Band bottom of a hexagonal array of quantum dots with plane group p3m1

A particle in the infinite continuum has H = −∇²/(4π²) + V. The cell is spanned by two unit vectors 120° apart. With centres in fractional coordinates, V = −1 in discs of radius 0.13 centred at (0.4, 0.2), (0.8, 0.2) and (0.8, 0.6); and V = 0 elsewhere. Bound its least energy E₀.

Bounds are rounded outwards (lower ones down, upper ones up), and each term in a sum's upper bound is rounded up. Percentage widths come from the printed numbers.

The discs fill f = 3×π×0.13²/(√3/2) ≈ 0.18392 of the cell. So ⟨V⟩ ≈ −0.18392, its variance is σ² ≈ 0.1501, and −1 ≤ E₀ ≤ −0.1839. Wave vectors are listed in the reciprocal basis, so exp(2πi G·r) is periodic for integers G = (h, j), and |G|² = (4/3)[h² + hj + j²]. The ground state is periodic, and every wave but the constant has kinetic energy t = |G|² ≥ 4/3. Temple's bound is ⟨V⟩ − σ²/(4/3 − 1 − ⟨V⟩) ≥ −0.475. Capping all those t at 4/3 lowers H to 4/3 + V minus 4/3 times the projector on the constant. So E is a lower bound if 4/3 + V − E is positive, with harmonic mean at least 4/3. At E = −0.3559 that mean is 1/(0.18392/(4/3 − 0.6441) + 0.81608/(4/3 + 0.3559)) ≈ 1.33342.

The Fourier coefficients are V(G) = V f F S, where F = 2J₁(x)/x at x = 2π|G| × radius, and S is the mean of exp(−2πi G·r) over the centres. Let w sum |V(G)|² over a set of equivalent G, so that by Parseval the w total σ². Off the constant, H ≥ t − 1, so by the Schur complement any E below 1/3 with Σ w/(t − 1 − E) ≤ ⟨V⟩ − E is a lower bound. Try E = −0.2553, with F and w calculated from unrounded values:

G | count | t | x | F | S | w | w/(t − 0.7447) ≤
(1, 0) | 6 | 4/3 | 0.94 | 0.893 | −0.064 + 0.438i | 0.03171 | 0.05388
(1, 1) | 6 | 4 | 1.63 | 0.702 | −0.206 | 0.00424 | 0.00131
(2, 0) | 6 | 16/3 | 1.89 | 0.616 | −0.436 + 0.709i | 0.05345 | 0.01165
(2, 1) | 12 | 28/3 | 2.50 | 0.399 | 0.539 | 0.01883 | 0.00220
(3, 0) | 6 | 12 | 2.83 | 0.283 | −0.436 − 0.709i | 0.01123 | 0.00100
(2, 2) | 6 | 16 | 3.27 | 0.143 | 0.539 | 0.00121 | 0.00008
(3, 1) | 12 | 52/3 | 3.40 | 0.105 | −0.206 | 0.000191 | 0.00002
(4, 0) | 6 | 64/3 | 3.77 | 0.013 | −0.064 − 0.438i | 6.40×10⁻⁶ | 0.00001

The remaining 0.0292, or 19% of σ², has t ≥ 76/3 and adds at most 0.00119. The total, 0.07134, is under ⟨V⟩ − E ≥ 0.07138, so E₀ ≥ −0.2553, which beats −0.3559.

In real space, cut out a disc of radius 0.2 around each dot, with a free (Neumann) wall, which can only lower the energy. These don't overlap, and H ≥ 0 between them. At E = −0.443 the radial solution J₀(qr) has q ≈ 4.689, no node, and u′/u ≈ −1.500 at r = 0.13. The outer solution, with decay rate 4.182 and no slope at the wall, has the lower value −1.501 there. Joined, they make a positive u with Hu ≥ Eu, so E₀ ≥ −0.443, which is no better than −0.2553.

Now keep all waves below t = Λ, and write [g] for a function's matrix in them. Schur's bound subtracts ([V²] − [V]²)/(Λ − 1 − E) from [V]. Capping the kinetic energy at Λ replaces [V] by [1/(Λ + V − E)]⁻¹ − Λ + E, since a positive g is at least [1/g]⁻¹. Either way, E is a lower bound if t plus that matrix has no eigenvalue below E.

waves | Λ | Ritz (upper) | Schur | capped | width/(⟨V⟩ − E₀) | time
1 | 4/3 | −0.18 | −0.40 | −0.36 | 420% | 3 ms
7 | 4 | −0.207 | −0.254 | −0.250 | 100% | 3 ms
19 | 28/3 | −0.2215 | −0.2317 | −0.2310 | 22% | 3 ms
73 | 28 | −0.2263 | −0.2277 | −0.2277 | 3.3% | 11 ms
199 | 76 | −0.22666 | −0.22696 | −0.22696 | 0.70% | 94 ms
595 | 676/3 | −0.226741 | −0.226799 | −0.226799 | 0.14% | 1.7 s

So −0.226799 ≤ E₀ ≤ −0.226741. From 73 waves on, the width falls about as Λ^−1.5. The Ritz state has kinetic energy 0.047, and 27% of its weight in the discs, which fill 18%.

Second-order perturbation theory has Σw/t ≈ 0.02378 + 0.00106 + 0.01002 + 0.00202 + 0.00094 + 0.00008 + 0.00001 + 3×10⁻⁷, plus at most 0.00116. Its energy, in [−0.2230, −0.2218], is provably too high.

At other strengths:

V scaled by | ⟨V⟩ | capped, one wave | E₀ from 199 waves
−1 | 0.1839 | 0.1103 | [0.15024, 0.15041]
0.25 | −0.0460 | −0.0540 | [−0.04846, −0.04844]
1 | −0.1839 | −0.3559 | [−0.22696, −0.22666]
4 | −0.7357 | −2.9943 | [−1.5149, −1.5083]